The one-dimensional soft-Coulomb model of He₂⁺

Three electrons on a continuous line repel by w(r) = 1/√(r² + 2.25), in atomic units. Fixed nuclei of charges 2 and 2 at x = −1.5 and 1.5 attract each with v(x) = −2/√((x + 1.5)² + 2.25) − 2/√((x − 1.5)² + 2.25). E is the lowest doublet. Nuclear repulsion is not included.

Bounds, including those on v and orbital energies, are rounded outwards (lower ones down, upper ones up). Gaps come from the printed numbers.

Cutting the line at ±10 with Neumann conditions can only lower E, and v ≥ −0.405 outside. With one, two or three electrons out there, their repulsion dropped and the rest bounded as below, the energy is at least −3.126 − 0.405 = −3.531, −1.799 − 2 × 0.405 = −2.609 or −3 × 0.405 = −1.215. So a lower bound for |x| < 10 holds on the whole line, up to −3.531.

At the nuclei, v(1.5) = −2/√11.25 − 4/3 = −1.930. Inside the cuts, orbitals 1 to 6 have energies of at least −1.799, −1.484, −1.094, −0.818, −0.623, −0.498. Dropping w gives E ≥ −2 × 1.799 − 1.484 = −5.082.

A preliminary trial state gives E ≤ −3.87. Bazley's inequality w ≥ P[P(w + c)⁻¹P]⁻¹P − c holds for any projection P and shift c > 0. If P keeps the orbital products with energy under the cutoff −3.87 + 3c, all others stay at or above −3.87, and a finite matrix gives the bound. Projected singly, the pairs in the orbitals (1,1,2), even or odd under exchange, would trade means for harmonic means:
pair | number | ⟨w⟩ | 1/⟨1/(w + 0.1)⟩ − 0.1
(1,1) even | 1 | 0.499 | 0.465
(1,2) odd | 1.5 | 0.432 − 0.088 ≈ 0.344 | 0.321
(1,2) even | 0.5 | 0.432 + 0.088 ≈ 0.520 | 0.489
First order is about −5.082 + 0.499 + 1.5 × 0.344 + 0.5 × 0.520 ≈ −3.807. The cutoff −3.57 keeps 28 doublets and gives −3.876. The best trial state's main configurations in the first eight orbitals have these uncertified weights.
orbitals | energy | in that matrix's lowest state | in the best trial state (hard-wall orbitals)
(1,1,2) | −2 × 1.799 − 1.484 = −5.082 | 0.9053 | 0.9004
(1,2,3) | −1.799 − 1.484 − 1.094 = −4.377 | 0.0588 | 0.0608
(1,1,4) | −2 × 1.799 − 0.818 = −4.416 | 0.0340 | 0.0360
(1,1,6) | −2 × 1.799 − 0.498 = −4.096 | 0.0004 | 0.0005
(2,2,4) | −2 × 1.484 − 0.818 = −3.786 | 0.0004 | 0.0005
(2,3,3) | −1.484 − 2 × 1.094 = −3.672 | 0.0004 | 0.0004
(1,3,4) | −1.799 − 1.094 − 0.818 = −3.711 | 0.0003 | 0.0004
all others | – | 0.0004 | 0.0010

Rayleigh–Ritz with walls at ±10 gives upper bounds, and gaps are relative to w's effect, 1.21.
c | cutoff | Neumann states | lower | upper | gap | time
0.1 | −3.57 | 28 | −3.8751 | −3.8701 | 0.41% | 30 ms
0.3 | −2.97 | 69 | −3.8724 | −3.8708 | 0.13% | 40 ms
0.7 | −1.77 | 263 | −3.87148 | −3.87123 | 0.021% | 90 ms
1.5 | 0.63 | 1036 | −3.871327 | −3.871303 | 0.0020% | 0.57 s
So −3.871327 ≤ E ≤ −3.871303. Removing electrons in turn (the least spin is lowest, by Lieb–Mattis) leaves He₂²⁺ in [−3.12588, −3.12587], costing 0.745423 to 0.745457, then He₂³⁺ in [−1.79864, −1.79863], costing 1.32723 to 1.32725.

Moving the two nuclei gives:
distance | nuclear repulsion | that plus E
2 | 4w(2) = 1.6000 | [−2.56710, −2.56696]
2.5 | 4w(2.5) = 1.3720 | [−2.64498, −2.64487]
3 | 4w(3) = 1.1925696 | [−2.678758, −2.678733]
3.5 | 4w(3.5) = 1.0505 | [−2.68699, −2.68691]
4.5 | 4w(4.5) = 0.8433 | [−2.67204, −2.67185]
So along this path the total has a local minimum between 3 and 4.5.